The three lowest ²Pᵉ levels of Fe²³⁺, by Lehmann's method

Fe²³⁺ has three electrons around a clamped point nucleus of charge Z = 26. In the continuum, H = Σᵢ(pᵢ²/2 − 26/rᵢ) + Σᵢ<ⱼ 1/rᵢⱼ hartree. The sector ²Pᵉ has spin 1/2, L = 1 and even parity, with multiplets at E₁ ≤ E₂ ≤ …. Enclose E₁, E₂ and E₃.

Bounds and ranges are rounded outwards (lower ends down, upper ends up), with c and η rounded up. Gaps and the last table's ranges come from the printed numbers.

For a large nuclear charge Z, first-order perturbation theory gives:
order as Z → ∞ | configuration | energy | at Z = 26
1 | 1s2p² | −(3/4)Z² + 0.6667Z | −489.67
2 | 1s2p3p | −(49/72)Z² + 0.4190Z | −449.16
3 | 1s2p3p | −(49/72)Z² + 0.4618Z | −448.05
4 | 1s2p4p | −(21/32)Z² + 0.3401Z | −434.78

Lehmann's method needs a proved count of the ²Pᵉ levels below some ρ. Bazley's inequality 1/r₁₂ ≥ P(P r₁₂ P)⁻¹P gives solvable Hamiltonians below H, where P projects on pairs from a set of hydrogenic and compact Slater-type orbitals. All omitted orbitals of each l are lowered to the first of them (marked ≥) and feel no repulsion, so the lowest state that uses one is infinitely degenerate, and caps every bound.
orbitals | states | cap (core + omitted orbitals) | E₁ ≥ | E₂ ≥ | E₃ ≥ | E₄ ≥
no repulsion | – | – | −507 | −460.056 | −460.056 | −443.625
1s, 2p–4p | 9 | ³P° + ≥5p at −430.941 | −492.595 | −450.716 | −450.255 | −436.166
1s, 2p–5p + 5 compact | 184 | ³P° + ≥6p at −426.164 | −490.600 | −449.607 | −448.789 | −435.137
1s, 2p–5p + 25 compact | 4301 | ³P° + ≥6p at −426.106 | −490.278 | −449.420 | −448.479 | −434.983
1s, 2p–7p, 3d–4d + 25 compact | 7013 | ³P° + ≥8p at −421.998 | −490.276 | −449.418 | −448.477 | −434.974

From above, 500 Gaussians exp(−Σ aᵢⱼ rᵢ·rⱼ) times one component of u × v, with u and v linear in the rᵢ, projected on ²Pᵉ, give E₁ ≤ −490.138392, E₂ ≤ −449.38757 and E₃ ≤ −448.38009. E₁ and E₂ are at least 40 apart; E₂ and E₃ are at least 0.91 apart; E₃ and E₄ are at least 13 apart. So exactly three levels lie below ρ = −434.974.

If (H − x)(H − ρ)/(H + c) is negative on a j-dimensional trial space, with H + c > 0, at least j levels lie between x and ρ. For normalized Ritz vectors ψᵢ with values Uᵢ, the inverse is needed only on Rᵢ = (H − Uᵢ)ψᵢ, and only from above (Goerisch). Split H into kinetic and potential energy, T + V. In this sector H ≥ −490.276, so a dilation gives 0.75T + V ≥ −490.276/0.75. Hence H + c ≥ 0.25(T + 40) for c = 664 ≥ 0.25 × 40 + 490.276/0.75. Heat kernels then give a matrix η ≥ ⟨Rᵢ,(T + 40)⁻¹Rⱼ⟩. As (ρ + c)/0.25 ≤ 917, level i loses about 917ηᵢᵢ/(ρ − Uᵢ) while that is well below the spacings. Otherwise a higher vector's loss can drag down the levels beneath it. The proved bounds solve the whole 3×3 problem, in ball arithmetic.
20 Gaussians (2.1 s):
  U₁ = −488.637, ‖R₁‖² = 60500, η₁₁ = 1.02, proved E₁ ≥ −516.6
  U₂ = −447.771, ‖R₂‖² = 62700, η₂₂ = 1.35, proved E₂ ≥ −515.2
  U₃ = −446.498, ‖R₃‖² = 63100, η₃₃ = 1.29, proved E₃ ≥ −503.2
60 Gaussians (7.2 s):
  U₁ = −490.070, ‖R₁‖² = 17400, η₁₁ = 0.0683, proved E₁ ≥ −491.22
  U₂ = −449.308, ‖R₂‖² = 17300, η₂₂ = 0.0616, proved E₂ ≥ −453.89
  U₃ = −448.280, ‖R₃‖² = 18600, η₃₃ = 0.0791, proved E₃ ≥ −452.86
200 Gaussians (39 s):
  U₁ = −490.1376, ‖R₁‖² = 3820, loss ≈ 917 × 8.77×10⁻⁴/55.2 = 0.015, proved E₁ ≥ −490.1522
  U₂ = −449.3865, ‖R₂‖² = 3860, loss ≈ 917 × 0.00119/14.4 = 0.076, proved E₂ ≥ −449.4617
  U₃ = −448.3789, ‖R₃‖² = 4030, loss ≈ 917 × 0.00133/13.4 = 0.091, proved E₃ ≥ −448.4696
500 Gaussians (240 s):
  U₁ = −490.138392, ‖R₁‖² = 842, loss ≈ 917 × 3.61×10⁻⁵/55.2 = 6.0×10⁻⁴, proved E₁ ≥ −490.138993
  U₂ = −449.38757, ‖R₂‖² = 668, loss ≈ 917 × 5.47×10⁻⁵/14.4 = 0.0035, proved E₂ ≥ −449.39105
  U₃ = −448.38009, ‖R₃‖² = 842, loss ≈ 917 × 6.41×10⁻⁵/13.4 = 0.0044, proved E₃ ≥ −448.38448

Lower bounds with 500 Gaussians, and gaps relative to binding energies of about 73.4, 32.7 and 31.7:
method | E₁ | E₂ | E₃
comparison Hamiltonian | −490.276 (0.19%) | −449.418 (0.093%) | −448.477 (0.31%)
Lehmann without the weight 1/(H + c) | −515.9 (35%) | −501.5 (159%) | −495.0 (147%)
one vector, ρ = the next comparison level | −490.139153 (0.0010%) | −449.4391 (0.16%) | −448.38448 (0.014%)
one vector, ρ = the bound just proved for the level above | −490.139153 (0.0010%) | −449.4344 (0.14%) | −448.38448 (0.014%)
all three vectors together | −490.138993 (0.00082%) | −449.39105 (0.011%) | −448.38448 (0.014%)
For E₁, moving ρ from −449.418 to −434.974 by including the higher vectors narrows the gap by a factor of 1.3.

A core with L = 0 and even parity can't couple with a free electron to Pᵉ. The ²Pᵉ continuum starts at the lowest ³P° level of Fe²⁴⁺, which a separate calculation puts in [−416.70507, −416.70471]. The best enclosures follow, with each binding energy also written as 288/ν². The last two columns are the trial states', and uncertified.
i | Eᵢ | Eᵢ − E₁ | binding | ν | ⟨Σrᵢ⟩ | repulsion
1 | [−490.138993, −490.138392] | 0 | [73.43332, 73.43429] | [1.980372, 1.980386] | 0.464 | 16.39
2 | [−449.39105, −449.38757] | [40.7473, 40.7515] | [32.6825, 32.6864] | [2.96833, 2.96852] | 0.767 | 10.44
3 | [−448.38448, −448.38009] | [41.7539, 41.7590] | [31.6750, 31.6798] | [3.01512, 3.01536] | 0.772 | 11.34